Entropy of a lattice gas with plaquette interactions

Each site of the infinite square lattice is empty (0) or occupied (1). Every 2×2 block has Boltzmann weight 1 with no particle, one particle, just an adjacent pair, just a diagonal pair or three particles; and is otherwise forbidden. Bound κ = lim Z^(1/N), where Z sums these weights on a rectangle of N sites with free boundaries. The entropy per site is ln κ.

Bounds are rounded outwards (lower ones down, upper ones up). Gaps and percentages come from the printed numbers.

Let λₙ and μₙ be the growth factors of Z per row on an open strip and on a cylinder, with rows of n sites. Building Z column by column instead uses a matrix S that is symmetric, because the weights are mirror symmetric. Rayleigh's principle for S, with half of a strip as trial vector, gives κ^(n−m) ≥ λₙ/λₘ for odd m < n, and tr Sⁿ gives κⁿ ≤ μₙ for even n (Calkin–Wilf).

Each growth factor is the top eigenvalue of a transfer matrix T. Rows equivalent under spatial symmetry form one class, as do those joined by a slash, which continue alike. Entry (i, j) sums the weights of all rows of class j that can follow one of class i. Rows that are forbidden, or that nothing can follow, are left out.

Strip of 1, on 0, 1: T = [1 1; 1 1], so λ₁ = 2.
Strip of 2, on 00, 01, 11: T = [1 2 1; 1 2 1; 1 2 0] has the characteristic factor x² − 3x − 3, so λ₂ = (3 + √21)/2 ≈ 3.7913. Closing it changes nothing, so μ₂ = λ₂.
Strip of 3, on 000/001/010/101, 011, 111: T = [5 2 1; 5 1 0; 5 0 0] has the characteristic factor x³ − 6x² − 10x + 5, so λ₃ ≈ 7.2794.
Cylinder of 3, on 000/001, 011, 111: T = [4 3 1; 4 2 0; 4 0 0] has the characteristic factor x³ − 6x² − 8x + 8, so μ₃ ≈ 6.9817.
Strip of 4, on 0000/0001/0010/0101/1001, 0011/1011, 0110, 0111, 1111: T = [8 4 1 2 1; 8 2 1 1 0; 8 4 0 0 0; 8 2 0 0 0; 8 0 0 0 0] maps (35, 28, 28, 24, 20) to (488, 388, 392, 336, 280), so 388/28 ≤ λ₄ ≤ 280/20. Numerically, λ₄ ≈ 13.934.
Cylinder of 4, on 0000/0001/0101, 0011, 0111, 1111: T = [7 4 4 1; 7 3 2 0; 7 2 1 0; 7 0 0 0] maps (29, 23, 20, 15) to (390, 312, 269, 203), so 390/29 ≤ μ₄ ≤ 312/23. Numerically, μ₄ ≈ 13.476.
Strip of 5, on 00000/00001/00010/00100/00101/01001/01010/10001/10101, 00011/01011/10011, 00110/01101, 00111/10111, 01110, 01111, 11011, 11111: T = [13 6 4 4 1 2 1 1; 13 3 4 2 1 1 0 0; 13 6 2 2 0 0 1 0; 13 3 2 2 0 0 0 0; 13 6 0 0 0 0 1 0; 13 3 0 0 0 0 0 0; 13 0 4 0 1 0 0 0; 13 0 0 0 0 0 0 0] maps (35, 28, 28, 24, 24, 20, 22, 17) to (934, 743, 749, 643, 645, 539, 591, 455), so 743/28 ≤ λ₅ ≤ 539/20. Numerically, λ₅ ≈ 26.692.
Strip of 6, on 000000/000001/000010/000100/000101/001001/001010/010001/010010/010101/100001/100101, 000011/001011/010011/100011/101011, 000110/010110/011001, 000111/010111/100111, 001100/001101/101101, 001110/011101, 001111/101111, 011011, 011110, 011111, 110011, 110111, 111111: T = [21 10 6 6 4 4 4 2 1 2 1 2 1; 21 5 6 3 4 4 2 1 1 1 0 0 0; 21 10 3 3 4 2 2 1 0 0 1 1 0; 21 5 3 3 4 2 2 0 0 0 0 0 0; 21 10 6 6 0 0 0 2 0 0 1 2 0; 21 10 3 3 0 0 0 1 0 0 1 1 0; 21 5 3 3 0 0 0 0 0 0 0 0 0; 21 5 3 0 4 2 0 1 0 0 0 0 0; 21 10 0 0 0 0 0 0 0 0 1 0 0; 21 5 0 0 0 0 0 0 0 0 0 0 0; 21 0 6 0 4 4 0 0 1 0 0 0 0; 21 0 3 0 4 2 0 0 0 0 0 0 0; 21 0 0 0 0 0 0 0 0 0 0 0 0] maps (36, 29, 29, 25, 29, 25, 21, 23, 21, 18, 23, 20, 15) to (1851, 1470, 1482, 1271, 1479, 1274, 1063, 1177, 1069, 901, 1167, 1009, 756), so 901/18 ≤ λ₆ ≤ 1851/36. Numerically, λ₆ ≈ 51.122.
Cylinder of 6, on 000000/000001/000101/001001/010101, 000011/001011, 000111/010111, 001111, 011011, 011111, 111111: T = [18 18 12 6 3 6 1; 18 15 8 3 2 2 0; 18 12 6 2 1 1 0; 18 9 4 1 0 0 0; 18 12 4 0 2 0 0; 18 6 2 0 0 0 0; 18 0 0 0 0 0 0] maps (55, 44, 38, 32, 35, 27, 20) to (2717, 2174, 1872, 1570, 1740, 1330, 990), so 1570/32 ≤ μ₆ ≤ 1740/35. Numerically, μ₆ ≈ 49.371.
Cylinder of 8, on 00000000/00000001/00000101/00001001/00010001/00010101/00100101/01010101, 00000011/00001011/00010011/00101011/00101101, 00000111/00010111/00100111/01010111, 00001111/00101111, 00011011/01011011, 00011111/01011111, 00110011, 00110111, 00111111, 01101111, 01110111, 01111111, 11111111: T = [47 64 40 24 16 16 4 16 8 8 4 8 1; 47 56 30 15 12 8 3 10 3 4 2 2 0; 47 48 25 12 8 6 2 6 2 2 1 1 0; 47 40 20 9 4 4 1 2 1 0 0 0 0; 47 48 20 6 10 2 2 6 0 2 1 0 0; 47 32 15 6 2 2 0 0 0 0 0 0 0; 47 48 20 6 8 0 3 8 0 2 2 0 0; 47 40 15 3 6 0 2 5 0 1 1 0 0; 47 24 10 3 0 0 0 0 0 0 0 0 0; 47 32 10 0 4 0 1 2 0 0 0 0 0; 47 32 10 0 4 0 2 4 0 0 1 0 0; 47 16 5 0 0 0 0 0 0 0 0 0 0; 47 0 0 0 0 0 0 0 0 0 0 0 0] maps (31, 25, 21, 18, 20, 15, 20, 17, 13, 14, 15, 11, 8) to (5613, 4494, 3870, 3246, 3600, 2750, 3599, 3100, 2321, 2601, 2670, 1962, 1457), so 2670/15 ≤ μ₈ ≤ 2601/14. Numerically, μ₈ ≈ 181.10.

Each eigenvalue lies between a Rayleigh quotient and the largest ratio (Tv)ᵢ/vᵢ of a positive vector (Collatz–Wielandt), and what follows uses those enclosures unrounded, or the exact values. The table takes the best m, and gives the least gap so far in ln κ over the entropy, Δ ≈ 0.650 per site.
n | m | κ ≥ | κ ≤ | gap/Δ | time
2 | 1 | 1.8956 | 1.9472 | 4.1% | <0.01 s
3 | 1 | 1.9077 | – | 3.2% | <0.01 s
4 | 3 | 1.9141 | 1.9160 | 0.15% | <0.01 s
5 | 3 | 1.9148 | – | 0.096% | <0.01 s
6 | 5 | 1.915252 | 1.915338 | 0.0069% | <0.01 s
7 | 5 | 1.915292 | – | 0.0037% | <0.01 s
8 | 7 | 1.9153130 | 1.9153175 | 0.00036% | <0.01 s
9 | 7 | 1.9153152 | – | 0.00018% | <0.01 s
10 | 9 | 1.91531646 | 1.91531671 | 2.0×10⁻⁵% | <0.01 s
11 | 9 | 1.91531659 | – | 9.6×10⁻⁶% | <0.01 s
12 | 11 | 1.915316662 | 1.915316676 | 1.1×10⁻⁶% | 0.03 s

Parity matters here: λ₃/λ₂ = 1.9200 exceeds κ and μ₃^(1/3) = 1.9113 is below κ. In ln κ, the row n = 4 lies 0.098% of Δ below the best lower bound and 0.055% above the best upper one, whereas the naive λ₄^(1/4) = 1.932 lies 1.3% above the upper.

Altogether 0.6498829677 ≤ ln κ ≤ 0.6498829751. Averaging each interaction independently, like Pauling, gives κ ≈ 2 × 15/16 = 1.8750, whose logarithm lies 3.3% of Δ below the lower bound.